Ground-state bootstrap of a loop of three Josephson junctions

Superconducting islands 1 and 2 and the ground, 0, are joined by the junctions 1–0, 1–2 (flux phase π) and 2–0 (two pairs at a time). A junction of the default area, 1, has capacitance C and Josephson energy 2, in units of e²/2C. H = 4nᵀc⁻¹n + V, where c is the capacitance matrix in units of C, nⱼ = −i ∂/∂φⱼ counts Cooper pairs, with no cut-off, and
  V = −2 cos φ₁ + 2 cos(φ₁ − φ₂) − 2 cos 2φ₂.
Bound the ground energy E₀ on both sides.

Bounds, including derived ones, are rounded outwards (lower ones down, upper ones up). Gaps and growth factors come from the printed numbers.

Here c = [2, −1; −1, 2], so the charging energy is (8n₁² + 8n₁n₂ + 8n₂²)/3. The ground state is invariant under (φ₁, φ₂) → (−φ₁, −φ₂). For an angle θ, write i[H, θ] = 2κm with [θ, m] = i, and V′ = i[m, V]. The stationarity of m sin tθ is the recursion 2κt⟨m cos tθ m⟩ = ⟨V′ sin tθ⟩ − ½κt³⟨cos tθ⟩. For instance, at t = 1:
  θ = φ₁: κ = 8/3, m = n₁ + 0.5n₂, V′ = 2 sin φ₁ − sin(φ₁ − φ₂) + 2 sin 2φ₂
    ⟨m cos θ m⟩ = (6 − 8⟨cos φ₁⟩ − 3⟨cos φ₂⟩ − 6⟨cos 2φ₁⟩ + 3⟨cos(2φ₁ − φ₂)⟩ − 6⟨cos(φ₁ + 2φ₂)⟩ + 6⟨cos(φ₁ − 2φ₂)⟩)/32
  θ = φ₁ − φ₂: κ = 8/3, m = 0.5n₁ − 0.5n₂, V′ = sin φ₁ − 2 sin(φ₁ − φ₂) − 2 sin 2φ₂
    ⟨m cos θ m⟩ = (−6 + 3⟨cos φ₂⟩ + 6⟨cos(φ₁ + φ₂)⟩ − 8⟨cos(φ₁ − φ₂)⟩ − 3⟨cos(2φ₁ − φ₂)⟩ + 6⟨cos(2φ₁ − 2φ₂)⟩ − 6⟨cos(φ₁ − 3φ₂)⟩)/32
  θ = 2φ₂: κ = 32/3, m = 0.25n₁ + 0.5n₂, V′ = 0.5 sin φ₁ + 0.5 sin(φ₁ − φ₂) + 2 sin 2φ₂
    ⟨m cos θ m⟩ = (12 − 3⟨cos(φ₁ + φ₂)⟩ − 64⟨cos 2φ₂⟩ − 3⟨cos(φ₁ + 2φ₂)⟩ + 3⟨cos(φ₁ − 2φ₂)⟩ + 3⟨cos(φ₁ − 3φ₂)⟩ − 12⟨cos 4φ₂⟩)/256

For a real periodic F, H is the local energy ε = (H exp F)/exp F plus a positive form in the operators ∂ⱼ − ∂ⱼF. Take
  F = 0.43 cos φ₁ − 0.43 cos(φ₁ − φ₂) + 0.17 cos 2φ₂
  ∂₁F = −0.43 sin φ₁ + 0.43 sin(φ₁ − φ₂)
  ∂₂F = −0.43 sin(φ₁ − φ₂) − 0.34 sin 2φ₂
  ε = (−4854 − 6400 cos φ₁ + 1849 cos φ₂ + 1849 cos 2φ₁ + 1462 cos(φ₁ + φ₂) + 6400 cos(φ₁ − φ₂) − 1400 cos 2φ₂ − 1849 cos(2φ₁ − φ₂) + 1462 cos(φ₁ + 2φ₂) − 1462 cos(φ₁ − 2φ₂) + 1849 cos(2φ₁ − 2φ₂) − 1462 cos(φ₁ − 3φ₂) + 1156 cos 4φ₂)/7500
A sum of squares proves ε ≥ −2.34, so E₀ ≥ −2.34. With more harmonics,
  F = 0.55 cos φ₁ − 0.27 cos φ₂ − 0.02 cos 2φ₁ − 0.55 cos(φ₁ − φ₂) + 0.12 cos 2φ₂ + 0.01 cos(2φ₁ − φ₂) − 0.02 cos(2φ₁ − 2φ₂)
  ε = (−7390 − 4880 cos φ₁ − 1055 cos φ₂ + 1521 cos 2φ₁ − 385 cos(φ₁ + φ₂) + 4880 cos(φ₁ − φ₂) − 4687 cos 2φ₂ − 440 cos 3φ₁ + 108 cos(2φ₁ + φ₂) − 2641 cos(2φ₁ − φ₂) + 1320 cos(φ₁ + 2φ₂) + 385 cos(φ₁ − 2φ₂) − 1296 cos 3φ₂ + 16 cos 4φ₁ + 385 cos(3φ₁ − φ₂) − 96 cos(2φ₁ + 2φ₂) + 1521 cos(2φ₁ − 2φ₂) − 1320 cos(φ₁ − 3φ₂) + 576 cos 4φ₂ − 12 cos(4φ₁ − φ₂) − 385 cos(3φ₁ − 2φ₂) + 108 cos(2φ₁ − 3φ₂) + 19 cos(4φ₁ − 2φ₂) + 440 cos(3φ₁ − 3φ₂) − 96 cos(2φ₁ − 4φ₂) − 12 cos(4φ₁ − 3φ₂) + 16 cos(4φ₁ − 4φ₂))/7500
Now ε ≥ −1.97, so E₀ ≥ −1.97.

At level L, an operator O combines products of up to L of V's exponentials, and of up to L − 1 with one nⱼ. Every state has ⟨O†O⟩ ≥ 0, and the ground state is stationary and has ⟨O†[H, O]⟩ ≥ 0 too. The least and greatest ⟨H⟩ that they allow bound E₀, by exactly checked semidefinite duals. The gap is from the lower bound to the best trial energy, relative to the energy gained from V, −E₀ ≈ 1.59.

L | operators | lower, from ⟨O†O⟩ alone | lower | upper | gap | seconds
1 | 9 | −2.42 | −2.02 | none | 0.27 | 0.06
2 | 39 | −1.617 | −1.5989 | 0.89 | 0.0047 | 0.6
3 | 103 | −1.5934 | −1.5915083 | −0.43 | 3.5×10⁻⁶ | 12

Trial states give E₀ ≤ −1.19 (a product state) and E₀ ≤ −1.5915027 (all |nⱼ| ≤ 15). With constraints left out at level 2:

restriction | lower | distance from the best trial energy grows by
no exponential multiplies an nⱼ | −1.649 | ×7.8
only multiples of one term's angle | −1.640 | ×6.6
no product of two exponentials | −1.71 | ×16
no new operator uses φ₁ − φ₂ | −1.70 | ×15
no new operator uses 2φ₂ | −1.658 | ×9.0

The constraints bound other means too. The last two columns are uncertified.

mean of | certified at level 2, with ⟨H⟩ ≤ the trial energy | an optimum of ⟨O†O⟩ ≥ 0 at level 1 | product state
cos φ₁ | [0.594, 0.645] | 0.67 | 0.65
cos(φ₁ − φ₂) | [−0.645, −0.594] | −0.67 | −0.38
cos 2φ₂ | [0.243, 0.270] | 0.41 | 0.27
n₁² | [0.334, 0.380] | 0.27 | 0.28
n₁n₂ | [−0.196, −0.162] | −0.14 | 0 within 10⁻⁴
n₂² | [0.319, 0.377] | 0.27 | 0.25

O = −sin φ₁ + sin(φ₁ − φ₂) has zero mean, ⟨O[H, O]⟩ ≤ 4.392 and ⟨O²⟩ ≥ 1.092, so E₁ − E₀ ≤ 4.022 (diagonalization gives 2.436). Second-order perturbation theory gives −1.6875, which is provably too low. The harmonic approximation min V + ½Σω, with min V ≈ −6 and ω ≈ 4, 6.93, gives −0.535, which is provably too high.